Ground-state bootstrap of a circuit of five Josephson junctions on four islands

Superconducting islands 1, 2, 3 and 4 and the ground, 0, are joined by the junctions 1–2 (area 0.5), 1–3, 2–3, 3–4 (area 0.5) and 4–0. A junction of the default area, 1, has capacitance C and Josephson energy 3, in units of e²/2C. A further capacitance C joins each of 1–0, 2–0, 3–0 and 4–0. H = 4nᵀc⁻¹n + V, where c is the capacitance matrix in units of C, nⱼ = −i ∂/∂φⱼ counts Cooper pairs, with no cut-off, and
  V = −3 cos φ₄ − 3 cos(φ₁ − φ₃) − 1.5 cos(φ₁ − φ₂) − 3 cos(φ₂ − φ₃) − 1.5 cos(φ₃ − φ₄).
Bound the ground energy E₀ on both sides.

Bounds, including derived ones, are rounded outwards (lower ones down, upper ones up). Gaps and growth factors come from the printed numbers.

Here c = [2.5, −0.5, −1, 0; −0.5, 2.5, −1, 0; −1, −1, 3.5, −0.5; 0, 0, −0.5, 2.5], so the charging energy is (25n₁² + 18n₁n₂ + 20n₁n₃ + 4n₁n₄ + 25n₂² + 20n₂n₃ + 4n₂n₄ + 20n₃² + 8n₃n₄ + 20n₄²)/12. The ground state is invariant under (φ₁, φ₂, φ₃, φ₄) → (−φ₁, −φ₂, −φ₃, −φ₄) and (φ₁, φ₂) → (φ₂, φ₁). For an angle θ, write i[H, θ] = 2κm with [θ, m] = i, and V′ = i[m, V]. The stationarity of m sin tθ is the recursion 2κt⟨m cos tθ m⟩ = ⟨V′ sin tθ⟩ − ½κt³⟨cos tθ⟩. For instance, at t = 1:
  θ = φ₁ − φ₃: κ = 25/12, m = 0.6n₁ − 0.04n₂ − 0.4n₃ − 0.08n₄, V′ = −0.24 sin φ₄ + 3 sin(φ₁ − φ₃) + 0.96 sin(φ₁ − φ₂) + 1.08 sin(φ₂ − φ₃) − 0.48 sin(φ₃ − φ₄)
    ⟨m cos θ m⟩ = (900 + 144⟨cos(φ₁ − φ₄)⟩ − 625⟨cos(φ₁ − φ₃)⟩ + 324⟨cos(φ₁ − φ₂)⟩ + 288⟨cos(φ₂ − φ₃)⟩ + 72⟨cos(φ₁ − φ₃ + φ₄)⟩ − 72⟨cos(φ₁ − φ₃ − φ₄)⟩ − 900⟨cos(2φ₁ − 2φ₃)⟩ − 288⟨cos(2φ₁ − φ₂ − φ₃)⟩ − 324⟨cos(φ₁ + φ₂ − 2φ₃)⟩ − 144⟨cos(φ₁ − 2φ₃ + φ₄)⟩)/2500
  θ = φ₁ − φ₂: κ = 8/3, m = 0.5n₁ − 0.5n₂, V′ = 1.5 sin(φ₁ − φ₃) + 1.5 sin(φ₁ − φ₂) − 1.5 sin(φ₂ − φ₃)
    ⟨m cos θ m⟩ = (9 + 9⟨cos(φ₁ − φ₃)⟩ − 16⟨cos(φ₁ − φ₂)⟩ + 9⟨cos(φ₂ − φ₃)⟩ − 9⟨cos(2φ₁ − φ₂ − φ₃)⟩ − 9⟨cos(2φ₁ − 2φ₂)⟩ − 9⟨cos(φ₁ − 2φ₂ + φ₃)⟩)/64

For a real periodic F, H is the local energy ε = (H exp F)/exp F plus a positive form in the operators ∂ⱼ − ∂ⱼF. Take
  F = 0.8 cos φ₄ + 0.7 cos(φ₁ − φ₃) + 0.4 cos(φ₁ − φ₂) + 0.7 cos(φ₂ − φ₃) + 0.3 cos(φ₃ − φ₄)
  ∂₁F = −0.7 sin(φ₁ − φ₃) − 0.4 sin(φ₁ − φ₂)
  ∂₂F = 0.4 sin(φ₁ − φ₂) − 0.7 sin(φ₂ − φ₃)
  ∂₃F = 0.7 sin(φ₁ − φ₃) + 0.7 sin(φ₂ − φ₃) − 0.3 sin(φ₃ − φ₄)
  ∂₄F = −0.8 sin φ₄ + 0.3 sin(φ₃ − φ₄)
  ε = (−4530 − 768 cos φ₃ − 4000 cos φ₄ − 336 cos(φ₁ − φ₄) − 4596 cos(φ₁ − φ₃) − 1922 cos(φ₁ − φ₂) − 336 cos(φ₂ − φ₄) − 4596 cos(φ₂ − φ₃) − 1680 cos(φ₃ − φ₄) + 1280 cos 2φ₄ − 224 cos(φ₁ − φ₃ + φ₄) + 224 cos(φ₁ − φ₃ − φ₄) − 224 cos(φ₂ − φ₃ + φ₄) + 224 cos(φ₂ − φ₃ − φ₄) + 768 cos(φ₃ − 2φ₄) + 1225 cos(2φ₁ − 2φ₃) + 896 cos(2φ₁ − φ₂ − φ₃) + 512 cos(2φ₁ − 2φ₂) + 882 cos(φ₁ + φ₂ − 2φ₃) + 336 cos(φ₁ − 2φ₃ + φ₄) + 896 cos(φ₁ − 2φ₂ + φ₃) + 1225 cos(2φ₂ − 2φ₃) + 336 cos(φ₂ − 2φ₃ + φ₄) + 288 cos(2φ₃ − 2φ₄))/2400
A sum of squares proves ε ≥ −7.1, so E₀ ≥ −7.1.

At level L, an operator O combines products of up to L of V's exponentials, and of up to L − 1 with one nⱼ. Every state has ⟨O†O⟩ ≥ 0, and the ground state is stationary and has ⟨O†[H, O]⟩ ≥ 0 too. The least and greatest ⟨H⟩ that they allow bound E₀, by exactly checked semidefinite duals. The gap is from the lower bound to the best trial energy, relative to the energy gained from V, −E₀ ≈ 5.79.

L | operators | lower, from ⟨O†O⟩ alone | lower | upper | gap | seconds
1 | 15 | −6.57 | −6.37 | none | 0.099 | 0.1
2 | 99 | −5.878 | −5.823 | −3.44 | 0.0050 | 20

Trial states give E₀ ≤ −4.18 (a product state) and E₀ ≤ −5.794 (all |nⱼ| ≤ 6). With constraints left out at level 2:

restriction | lower | distance from the best trial energy grows by
no exponential multiplies an nⱼ | −5.97 | ×6.1
⟨O†[H, O]⟩ ≥ 0 only at level 1, stationarity kept | −5.874 | ×2.8
no new operator uses φ₄ | −5.94 | ×5.0

The constraints bound other means too. The last two columns are uncertified.

mean of | certified at level 2, with ⟨H⟩ ≤ the trial energy | an optimum of ⟨O†O⟩ ≥ 0 at level 1 | product state
cos(φ₁ − φ₂) | [0.651, 0.681] | 0.68 | 0.51
cos(φ₁ − φ₃) | [0.730, 0.749] | 0.75 | 0.58
cos(φ₃ − φ₄) | [0.500, 0.599] | 0.61 | 0.62
cos φ₄ | [0.721, 0.756] | 0.75 | 0.77

O = −sin φ₄ − 0.3 sin(φ₁ − φ₃) − 0.3 sin(φ₂ − φ₃) − 0.9 sin(φ₃ − φ₄) has zero mean, ⟨O[H, O]⟩ ≤ 1.324 and ⟨O²⟩ ≥ 0.436, so E₁ − E₀ ≤ 3.037 (diagonalization gives 1.336). With a flux phase of π on junction 2–3 instead, level 2 and a trial state put E₀ in [−4.233, −4.206], higher by at least 1.56. Second-order perturbation theory gives −7.86, which is provably too low. The harmonic approximation min V + ½Σω, with min V ≈ −12 and ω ≈ 1.48, 3.77, 4, 4.31, gives −5.22, which is provably too high.